The ground-state spin of Mn₁₂ as a Möbius ladder with 6 rungs

All 12 sites are Mn²⁺ (s = 5/2). H = Σ J Sᵢ·Sⱼ over 18 bonds (model values, cm⁻¹):
J = 6 on 1–2, 1–12, 2–3, 3–4, 4–5, 5–6, 6–7, 7–8, 8–9, 9–10, 10–11, 11–12
J = 4 on 1–7, 2–8, 3–9, 4–10, 5–11, 6–12
Without diagonalizing, which total spin from 0 to 30 has the least energy E(S)? M is the total Sᶻ.

Bounds, including those in the coupled state's steps, are rounded outwards (lower ones down, upper ones up). Differences and the percentage come from the printed bounds.

Lieb–Mattis fails on the loop 1–2–3–4–5–6–7–1, with its 7 antiferromagnetic bonds. A best collinear state turns 2, 4, 6, 7, 9, 11 down and frustrates 1–12, 6–7, for an energy −600 + 2×75 = −450 and |M| = 0.

S(A) sums the spins on the sites A, and a ⊗ b → c gives the sizes of two spins and of their sum. In a coupled state Sᵢ acts as gᵢS(A) (projection theorem), with g = 1 at first. Joining A to B adds the energy K times the product S(A)·S(B), where K = Σ J gᵢgⱼ over the bonds between them:
  Align S(3,8) to 5: g = 1/2.
  Align S(4,9) to 5: g = 1/2.
  Align S(5,10) to 5: g = 1/2.
  Align S(6,11) to 5: g = 1/2.
  Align S(7,12) to 5: g = 1/2.
  S₂ with S(3,8), 5/2 ⊗ 5 → 5/2: product (8.75 − 8.75 − 30)/2 = −15, K = 6×(1/2) + 4×(1/2) = 5, energy −75; g scales by (8.75 − 15)/8.75 = −5/7 and 12/7.
  S(2,3,8) with S(4,9), 5/2 ⊗ 5 → 5/2: product (8.75 − 8.75 − 30)/2 = −15, K = 2×6×(1/2)×(6/7) + 4×(1/2)×(6/7) = 48/7, energy −720/7; g scales by (8.75 − 15)/8.75 = −5/7 and 12/7.
  S(2,3,4,8,9) with S(5,10), 5/2 ⊗ 5 → 5/2: product (8.75 − 8.75 − 30)/2 = −15, K = 2×6×(1/2)×(6/7) + 4×(1/2)×(6/7) = 48/7, energy −720/7; g scales by (8.75 − 15)/8.75 = −5/7 and 12/7.
  S(2,3,4,5,8,9,10) with S(6,11), 5/2 ⊗ 5 → 5/2: product (8.75 − 8.75 − 30)/2 = −15, K = 2×6×(1/2)×(6/7) + 4×(1/2)×(6/7) = 48/7, energy −720/7; g scales by (8.75 − 15)/8.75 = −5/7 and 12/7.
  S₁ with S(2…6,8,9,10,11), 5/2 ⊗ 5/2 → 5: product (30 − 8.75 − 8.75)/2 = 6.25, K = 6×(625/2401) = 3750/2401, energy < 9.7616; g scales by 1/2 and 1/2.
  S(1…6,8,9,10,11) with S(7,12), 5 ⊗ 5 → 0: product (0 − 30 − 30)/2 = −30, K = 4×(1/2)×(1/2) + 6×(1/2)×(1/2) + 2×6×(3/7)×(1/2) + 4×(3/7)×(1/2) + 6×(−375/2401)×(1/2) > 5.460016, energy < −163.8004.
So min E ≤ −75 − 3×720/7 + 9.7616 − 163.8004 < −537.61, with S = 0. A matrix-product state certifies E(0) ≤ −609.86. Any sector with a lower bound above that is out.

Split H − 32M into solvable pieces and their symmetry images, whose minima add up to a lower bound. M′ is a piece's own M:
  4 S₁·S₂ − 8M′ is least at 5/2 ⊗ 5/2 → 1: 4×(−7.75) − 8×1 = −39 [12 images]
  2 S(1,6)·S(7,12) − 8M′ is least at 5 ⊗ 5 → 3: 2×(−24) − 8×3 = −72 [6 images]
Bonds in several pieces get their full J: 4 + 2 = 6 on 1–2; 2×2 = 4 on 1–7 (and bonds equivalent by symmetry). The pieces' fields total 4×8 = 32 on every site. The sum is −12×39 − 6×72 = −900, so at M = S, E(S) ≥ −900 + 32S. That reaches −609.86 at S ≈ 9.07, and excludes S ≥ 10.

A moment bound minimizes ⟨H⟩ requiring only ⟨O†O⟩ ≥ 0 for spin polynomials O of a given degree (at degree 3, scalars and vectors on connected sites), and that S² acts as S(S+1) in the moments used. Optimality adds two facts about a sector's lowest state: ⟨[H, Sᵢ·Sⱼ×Sₖ]⟩ = 0, and ⟨[O, [H, O]]⟩ ≥ 0 for O = Σ c Sᵢ·Sⱼ. Certified bounds on E(S) (costs are for S = 0), with a dash where one wasn't run:
S | multiplets | degree 1 (6 moments, <0.1 s) ≥ | degree 2 (126, <0.1 s) ≥ | + optimality (126, 0.1 s) ≥ | + degree 3 (546, 0.6 s) ≥ | trial ≤
0 | 1,949,156 | −755.60 | −616.75 | −614.49 | −610.43 | −609.86
1 | 5,696,691 | −753.07 | −614.29 | −611.98 | −608.04 | −606.07
2 | 9,010,561 | −748.00 | −609.29 | – | – | –
3 | 1.2×10⁷ | −740.40 | −601.69 | – | – | –
4 | 1.3×10⁷ | −730.27 | −591.47 | – | – | –
5 | 1.4×10⁷ | −717.61 | −578.63 | – | – | –
6 | 1.5×10⁷ | −702.41 | −563.16 | – | – | –
7 | 1.4×10⁷ | −684.69 | −545.03 | – | – | –
8 | 1.3×10⁷ | −664.42 | −524.23 | – | – | –
9 | 1.1×10⁷ | −641.63 | −500.75 | – | – | –
The spins not listed are already excluded.

Degree 1 removes none; degree 2 removes S = 2 to 9; optimality removes none; degree 3 removes S = 1. E(0) is enclosed to 0.57 cm⁻¹ (0.093% of 609.86). So the ground state has S = 0, as the collinear state suggests. The lowest level of another spin lies between −609.29 + 609.86 = 0.57 and −606.07 + 610.43 = 4.36 cm⁻¹ higher.

Uncertified, symmetrized ⟨Sᵢ·Sⱼ⟩ at S = 0 in the last relaxation (trial state in brackets), for one bond of each symmetry class: −6.22 (−6.21) on 1–2, −6.78 (−6.78) on 1–7.